The monomer–dimer gas on a two-dimensional net with coordination 4 and 5

The infinite net has sites A, B, C and D in each cell (r₁,r₂). The bonds are A–B, A–C, A–C(1,−1), A–D(0,−1), B–C(1,0), B–D, B–D(1,0), B–D(0,−1), C–D and their translates, where a bare letter means cell 0. Dimers cover bonds, no two sharing a site, with activity z = 1. Bound the pressure p = lim (ln Z)/N per site.

Bounds are rounded outwards (lower ones down, upper ones up). Gaps and percentages come from the printed numbers.

By Heilmann–Lieb the matching polynomial's roots are real, with squares x ≤ 4(5 − 1) = 16. So p is the mean of g(x) = ½ ln(1 + x), whose derivatives alternate in sign. By Godsil, ⟨xᵏ⟩ counts closed walks of length 2k on the tree of self-avoiding paths.

From A or C, the paths of 1, 2, … steps number 4, 14, 50, 168, 548, and the closed walks of 2, 4, … steps 4, 4² + 2×4 + 2×3 = 30, 4³ + 2×4×14 + 2×4² + 2×3² + 50 = 276, then 2812 and 30420.
From B or D, the paths of 1, 2, … steps number 5, 18, 58, 190, 620, and the closed walks of 2, 4, … steps 5, 5² + 2×3 + 3×4 = 43, 5³ + 2×5×18 + 2×3² + 3×4² + 58 = 429, then 4597 and 51409.
With two rings of 3 bonds per cell, the mean first departs from that on the tree of all non-reversing paths at k = 3: 711/2 − 6×2/4 = 705/2.

For k = 0, 1, …, the moments mₖ = ⟨xᵏ⟩ begin 1, 9/2, 73/2, 705/2, 7409/2, 81829/2, 933751/2, 10903713/2. The means of (16 − x)xᵏ begin 23/2, 71/2, 463/2, 3871/2, 36715/2, 375513/2.

A Gauss, Radau or Lobatto rule replaces the spectrum by a few weighted nodes with the same moments up to order K, fixing none, one or both ends of x's range as nodes. The others are the roots of a polynomial that is orthogonal under the weight which vanishes at those ends. The rule integrates a Hermite interpolant of g, whose remainder has one sign, so rules with a node at 0 give lower bounds and the others upper bounds.
K = 1: Lobatto gives (23/32) g(0) + (9/32) g(16), so p ≥ 0.398.
   Gauss gives g(9/2), so p ≤ 0.853.
K = 2: Radau gives (65/146) g(0) + (81/146) g(73/9), so p ≥ 0.612.
   Radau gives (529/594) g(71/23) + (65/594) g(16) ≈ 0.627 + 0.155, so p ≤ 0.782.
K = 3: Lobatto gives (701/1852) g(0) + 0.5743 g(463/71) + (127/2692) g(16) ≈ 0 + 0.579 + 0.067, so p ≥ 0.646.
   Gauss, from the roots of 65x² − 753x + 1016, gives 0.6526 g(1.559) + 0.3474 g(10.03) ≈ 0.307 + 0.417, so p ≤ 0.724.
K = 4: Radau, from the roots of 127x² − 1902x + 5479, gives 0.2839 g(0) + 0.4779 g(3.892) + 0.2382 g(11.08) ≈ 0 + 0.379 + 0.297, so p ≥ 0.676.
   Radau, from the roots of 701x² − 7020x + 7559, gives 0.5870 g(1.227) + 0.3922 g(8.787) + 0.020825 g(16) ≈ 0.235 + 0.447 + 0.030, so p ≤ 0.712.
K = 5: Lobatto, from the roots of 15118x² − 203623x + 503601, gives 0.2560 g(0) + 0.4532 g(3.264) + 0.2817 g(10.20) + 0.009133 g(16) ≈ 0 + 0.3286 + 0.3403 + 0.0129, so p ≥ 0.681.
   Gauss, from the roots of 6222x³ − 114047x² + 510129x − 326120, gives 0.46695 g(0.7645) + 0.35848 g(5.854) + 0.17457 g(11.71) ≈ 0.133 + 0.345 + 0.222, so p ≤ 0.700.
K = 6: Radau, from the roots of 16306x³ − 354153x² + 2164639x − 3239104, gives 0.2090 g(0) + 0.3820 g(2.221) + 0.2755 g(7.383) + 0.1335 g(12.12) ≈ 0 + 0.2234 + 0.2929 + 0.1718, so p ≥ 0.6881.
   Radau, from the roots of 1031306x³ − 17378101x² + 69279267x − 37606640, gives 0.4301 g(0.6424) + 0.35436 g(5.1188) + 0.21154 g(11.089) + 0.003999 g(16) ≈ 0.10670 + 0.32094 + 0.26361 + 0.00567, so p ≤ 0.6970.

Gaps are relative to the last row's midpoint, p ≈ 0.692, and some odd K are skipped.
K | p ≥ | p ≤ | gap/p
6 | 0.6881 | 0.6970 | 1.3%
7 | 0.6894 | 0.6940 | 0.66%
8 | 0.6909 | 0.6933 | 0.35%
10 | 0.69167 | 0.69234 | 0.097%
12 | 0.69188 | 0.69208 | 0.029%
14 | 0.691941 | 0.691997 | 0.0081%
These rules and 14 exact moments took 2 s. The Mayer series begins 9/4 − 73/8 + 235/4 − 7409/16 ≈ −411.2, with growing terms. At K = 8, knowing only x ≤ 32 gives p ≤ 0.6937, and having no ceiling p ≤ 0.6940, which multiply the gap by 1.2 and 1.3.

The covered share of the sites is ρ = ⟨zx/(1 + zx)⟩. Its derivatives in x alternate too, and the rules without the top node are Padé approximants. These are the first few.
ρ ≤ 9z/(2 + 9z) ≤ 0.8182
ρ ≥ 81z/(18 + 146z) ≥ 0.4939
ρ ≤ (585z + 2032z²)/(130 + 1506z + 2032z²) ≤ 0.7135
ρ ≥ (1143z + 7847z²)/(254 + 3804z + 10958z²) ≥ 0.5986
ρ ≤ (55998z + 572217z² + 652240z³)/(12444 + 228094z + 1020258z² + 652240z³) ≤ 0.6694
K = 14 gives 0.64426 ≤ ρ ≤ 0.64471. The Bethe approximation, which ignores rings, gives p ≈ 0.6938, and that lies 0.26% of p above the upper bound.